¹⁰B in the p3/2–p1/2 shell model with a surface delta force

¹⁰B is modelled as three protons and three neutrons outside an inert ⁴He core, in the finite basis of the orbits 0p3/2 and 0p1/2 at ε = 0 and 3 MeV. They interact only through the surface delta force −4πA δ(Ω₁₂), with all radial integrals set to 1 and A = 2 MeV. Bound the ground-state energy E, the lowest of 84 levels.

After allowing for any numerical error, bounds are rounded outwards (lower ones down, upper ones up). Gaps come from the printed numbers.

Diagonal elements of the interaction V, in MeV:
p3/2–p3/2, J = 0…3: −4.00, −2.40, −0.80, −2.40
p3/2–p1/2, J = 1, 2: −4.00, −2.40 (T = 0) and 0, −1.60 (T = 1)
p1/2–p1/2, J = 0, 1: −2.00, −2.00
Between J = 0 pairs in p3/2, p1/2, V ≈ [−4.00, −2.83; −2.83, −2.00].

Average over all determinants of protons (p3/2)³, neutrons (p3/2)³. Pair counts times means of the unrounded V, isospin 0 then 1, are 5.625·(−2.400) + 9.375·(−1.333) for p3/2–p3/2. With Σε = 0, this centroid gives E ≤ −25.99.

H is the sum over 15 pairs of V + (ε₁ + ε₂)/5, whose lowest eigenvalues, with their (J, T), are at least −5.650 (0, 1), −5.618 (1, 0), −2.401 (3, 0) and −2.036 (2, 1). So E ≥ 15·(−5.650) ≥ −84.75. By Yang's bound one pair state holds at most 6·8/(2·12) = 2 pairs, so filling the multiplets gives E ≥ 6·(−5.650) + 6·(−5.618) + 3·(−2.401) ≥ −74.82.

Minimizing ⟨H⟩ over two-body density matrices that obey necessary conditions gives a lower bound. Coupled to good angular momentum, the matrix has 15 entries. D, Q and G require ⟨O†O⟩ ≥ 0 for O = aa, a†a† and a†a, and T1 and T2 require ⟨O†O + OO†⟩ ≥ 0 for a†a†a† and a†a†a, in blocks labelled by the rank and isospin of O. Where a row's optimum clearly violates a block not yet imposed, one is named.
conditions | blocks, largest size | E ≥ | gap | violated eigenvalue | time
D | 6, 3 | −84.75 | 735% | G(1, 0): −2.2 | 20 ms
DQ | 12, 3 | −84.01 | 724% | G(1, 0): −2.0 | 20 ms
DG | 14, 4 | −38.47 | 77% | T1(3/2, 3/2): −0.11 | 30 ms
DQG | 20, 4 | −38.47 | 77% | T1(3/2, 3/2): −0.11 | 40 ms
+T1 | 27, 5 | −34.48 | 21% | T2(1/2, 1/2): −0.025 | 50 ms
+T2 | 36, 17 | −34.31 | 18% | – | 0.1 s
From above, Hartree–Fock (90 ms) gives −28.53 and diagonalization (84 states, 20 ms) gives −33.03. So −34.31 ≤ E ≤ −33.03 MeV, with the lower bound from the +T2 row, whose own certificate isn't printed. Gaps to that upper bound are shares of 7.04 MeV, the trial state's gain below the centroid.

In the trial state, the DQG certificate's squares make up its gap of 5.44 MeV (G 100%). Of its 8 G blocks, these matter most. Listed, from unrounded values, are the lowest eigenvalue at the DQ optimum, the MeV lost if the block is dropped, its squares' value in the trial state, and the main transitions in its leading square.
block | eigenvalue | loss | value | transitions
(1, 0) | −2.00 | 10 | 0.10 | 42% p3/2→p3/2, 26% p1/2→p1/2, 24% p1/2→p3/2
(0, 1) | −0.19 | 9.5 | 2.48 | 64% p3/2→p3/2, 36% p1/2→p1/2
(1, 1) | −0.33 | 3.3 | 2.79 | 46% p1/2→p3/2, 35% p3/2→p3/2, 15% p3/2→p1/2
(2, 0) | −0.48 | 0.20 | 0.05 | 67% p1/2→p3/2, 33% p3/2→p1/2

The orbits' occupations (uncertified), and the number of pairs in the fullest J = 0 isotriplet, with I the total spin:
optimum | p3/2 | p1/2 | pairs | ⟨I²⟩
DQ | 4.00 | 2.00 | 8.15 | −52.3
DQG | 4.83 | 1.17 | 2.94 | 0.0
+T1 | 5.31 | 0.69 | 2.34 | 0.7
+T2 | 5.30 | 0.70 | 2.16 | 0.8
Hartree–Fock | 5.36 | 0.64 | 1.42 | 5.5
diagonalization | 5.12 | 0.88 | 2.38 | 0

With ⟨H⟩ ≤ −33.03 added, the last rung proves that the lowest state has, on average, 4.63 to 5.75 nucleons in p3/2 and 0.25 to 1.37 in p1/2. So p3/2 holds at least 0.25 fewer than the 6 of simple filling.